BHe⁶⁺ at a bond length of 1, 4pπ state: a lower bound for an excited state, by cutting at its nodes

An electron moves around two fixed nuclei on the z axis: A, of charge 5, at z = −0.5, and B, of charge 2, at z = 0.5. The boron nucleus is A, not B. The electron's distances are a from A and b from B. In atomic units, without the constant Coulomb energy between A and B,
  H = −∇²/2 + V, with V = −5/a − 2/b.
Use the prolate spheroidal coordinates λ = a + b and μ = a − b, and let p = λ² − μ², so that λ ≥ 1, −1 ≤ μ ≤ 1 and V = 6μ/p − 14λ/p. The eigenfunctions with angular momentum 1 about the axis can be taken to be (x + iy) times a function of λ times a function of μ. E is the energy of the one with two nodes in λ and no nodes in μ, named here by its united-atom limit. Numerically, E ≈ −1.35950 (computed). The task is to prove E ≥ −1.361 without a basis set.

With the factor x + iy taken out, 0.5p(H + 1.361) acts as the sum of
  L = −(λ² − 1)∂²/∂λ² − 4λ∂/∂λ + 0.6805λ² − 7λ and
  M = −(1 − μ²)∂²/∂μ² + 4μ∂/∂μ + 3μ − 0.6805μ².
Let F be L's eigenvalue with two nodes, and G be M's with no nodes. If −1.361 is replaced by a higher energy, F + G falls, because p > 0, and it vanishes at E. So the claim is that F + G ≥ 0. Numerically F ≈ 0.6067 and G ≈ −0.5917, so the two lower bounds can afford to lose 0.0150 between them.

To bound an eigenvalue with n nodes, cut the range at any n points. Vanishing there is n conditions, so by the min–max principle the eigenvalue is at least the lowest of the pieces' own lowest eigenvalues, for functions that vanish at the cuts. Nothing is lost if the cuts are at the true nodes. By Barta's inequality, a piece's lowest eigenvalue is at least the infimum of w = Lφ/φ, or Mφ/φ, for any smooth φ that is positive inside it. Take φ to be exp(−S) times a factor that vanishes at the cuts, with separate coefficients in S on each piece. Each round works on one variable, and first tries moving its cuts, if any are free to move. If there are none, or that wins back too little of the loss, it adds a term instead. The terms to try are drawn at random from a short list, with some constants sized from the computed mean of λ on its outermost piece. They are judged by the total over the pieces, since moving the cuts can share out a gain. Optimized values are only computed. The losses come from the printed numbers, as does the final percentage, which is rounded up.

A hydrogen-like 4p orbital with this energy has its radial nodes at r ≈ 0.838 and 2.19. At that distance from the axis in the midplane, λ = √(1 + 4r²), so first cut at λ = 2 and 4.5. With only λ in S, some piece has no bound (computed), so include ln(λ) too.
On 1 ≤ λ ≤ 2, with φ = (2 − λ) exp(−αλ − β ln(λ)),
  w = −β(λ² − 1)/λ² + 4β + (4α − 7)λ + 0.6805λ² − 2β(λ² − 1)/(λ(2 − λ)) − 2α(λ² − 1)/(2 − λ) + 4λ/(2 − λ) − (β/λ + α)²(λ² − 1).
The best choice is α ≈ 1.34 and β ≈ −0.154, for which inf w ≈ 2.4.
On 2 ≤ λ ≤ 4.5, with φ = (4.5 − λ)(λ − 2) exp(−αλ − β ln(λ)),
  w = −β(λ² − 1)/λ² + 4β + (4α − 7)λ + 0.6805λ² + 2β(6.5 − 2λ)(λ² − 1)/(λ(4.5 − λ)(λ − 2)) − (2 + 26λ − 10λ²)/((4.5 − λ)(λ − 2)) + 2α(6.5 − 2λ)(λ² − 1)/((4.5 − λ)(λ − 2)) − (β/λ + α)²(λ² − 1).
The best choice is α ≈ 0.753 and β ≈ 0.361, for which inf w ≈ 0.4.
On λ ≥ 4.5, with φ = (λ − 4.5) exp(−αλ − β ln(λ)),
  w = −β(λ² − 1)/λ² + 4β + (4α − 7)λ + 0.6805λ² + 2β(λ² − 1)/(λ(λ − 4.5)) + 2α(λ² − 1)/(λ − 4.5) − 4λ/(λ − 4.5) − (β/λ + α)²(λ² − 1).
The best choice is α ≈ 0.824 and β ≈ −1.39, for which inf w ≈ −2.7.

μ needs no cut.
On −1 ≤ μ ≤ 1, with φ = exp(−αμ),
  w = −α²(1 − μ²) + (3 − 4α)μ − 0.6805μ².
The best choice is α ≈ 0.750, for which inf w ≈ −0.680.

Round 1. The bounds lose 3.3 on F and 0.088 on G, so work on F. The lowest piece is λ ≥ 4.5. A piece's level rises as it shrinks, so adjust the cuts numerically, towards equal bounds. Rounded, the new cuts are at λ = 2.273 and 5.058, and inf w on the pieces is 0.416, 0.424 and 0.417.

Round 2. The bounds lose 0.19 on F and 0.088 on G, so work on F. An attempt to move the cuts gains little. The piece whose bound is furthest below its own computed level is λ ≥ 5.058, where the best S is about 0.8249λ − 1.64 ln(λ), for which w is 27.81, 1.10, 0.67, 3.82 and 11.08 at λ = 5.2, 6.4, 8.7, 14.4 and 25.7. Try another term in S:
  term | inf w on each piece
  ln(1 + λ) | 0.463, 0.430, 1.014
  ln(10 + λ) | 0.467, 0.429, 0.986
  λ³ | 0.470, 0.428, 0.417
  λ² | 0.468, 0.428, 0.417
  1/(1 + λ) | 0.455, 0.429, 1.004
On the unbounded piece, λ² or λ³ would send w to −∞, so neither is ever used there, and the last entry in such a row is just the old bound.
Keep ln(1 + λ), which has the highest total, so that S = αλ + β ln(λ) + γ ln(1 + λ).

Round 3. The bounds lose 0.18 on F and 0.088 on G, so work on F. The lowest piece is 2.273 ≤ λ ≤ 5.058. A piece's level rises as it shrinks, so adjust the cuts numerically, towards equal bounds. Rounded, the new cuts are at λ = 2.2518 and 4.9957, and inf w on the pieces is 0.5942, 0.5942 and 0.5943.

Round 4. The bounds lose 0.013 on F and 0.088 on G, so work on G. The best S is about 0.75μ, for which w is −0.658, −0.592, −0.563, −0.581 and −0.638 at μ = −0.9, −0.5, 0, 0.4 and 0.8. Try another term in S:
  term | inf w
  μ³ | −0.6805
  1/(2 − μ) | −0.5989
  μ⁶ | −0.6295
  1/(2 + μ) | −0.6191
Keep 1/(2 − μ), so that S = αμ + β/(2 − μ).

Round 5. The bounds lose 0.013 on F and 0.0072 on G, so work on F. An attempt to move the cuts gains little. The piece whose bound is furthest below its own computed level is λ ≥ 4.9957, where the best S is about 0.78063λ − 9.084 ln(λ) + 8.8 ln(1 + λ), for which w is 2.549, 0.596, 0.603, 1.381 and 13.672 at λ = 5.2, 6.3, 8.6, 14.3 and 25.6. Try another term in S:
  term | inf w on each piece
  1/(1 + λ) | 0.5995, 0.5949, 0.6146
  ln(10 + λ) | 0.6005, 0.5949, 0.6044
  1/(10 + λ) | 0.6003, 0.5949, 0.6208
Keep 1/(10 + λ), which has the highest total, so that S = αλ + β ln(λ) + γ ln(1 + λ) + δ/(10 + λ).

Round 6. The bounds lose 0.012 on F and 0.0072 on G, so work on F. The lowest piece is 2.2518 ≤ λ ≤ 4.9957. A piece's level rises as it shrinks, so adjust the cuts numerically, towards equal bounds. Rounded, the new cuts are at λ = 2.2512 and 4.9932, and inf w on the pieces is 0.6041, 0.6050 and 0.6040.

The bounds are now about 0.6040 and −0.5989, whose sum is safely positive. So it is enough to prove F ≥ 0.601 and G ≥ −0.601. On each piece, try subsets of the terms, and keep the fewest that leave room for rounding. Round their coefficients one at a time, optimizing the rest again. With these rounded coefficients, each piece's inequality is one for a polynomial on an interval, and is proved by Bernstein subdivision:
  1 ≤ λ ≤ 2.2512: φ = (2.2512 − λ) exp(−S) with S = 2.4247λ − 0.414 ln(λ) + 2.8 ln(1 + λ) + 300/(10 + λ) gives w ≥ 0.601
  2.2512 ≤ λ ≤ 4.9932: φ = (4.9932 − λ)(λ − 2.2512) exp(−S) with S = 0.8247λ − 0.31 ln(1 + λ) − 2/(10 + λ) gives w ≥ 0.601
  λ ≥ 4.9932: φ = (λ − 4.9932) exp(−S) with S = 0.3734λ − 35.19 ln(λ) + 58.5 ln(1 + λ) + 600/(10 + λ) gives w ≥ 0.601
  −1 ≤ μ ≤ 1: φ = exp(−S) with S = 0.785μ − 0.13/(2 − μ) gives w ≥ −0.601
Hence F + G ≥ 0, and E ≥ −1.361, which is within 0.12% of the computed E.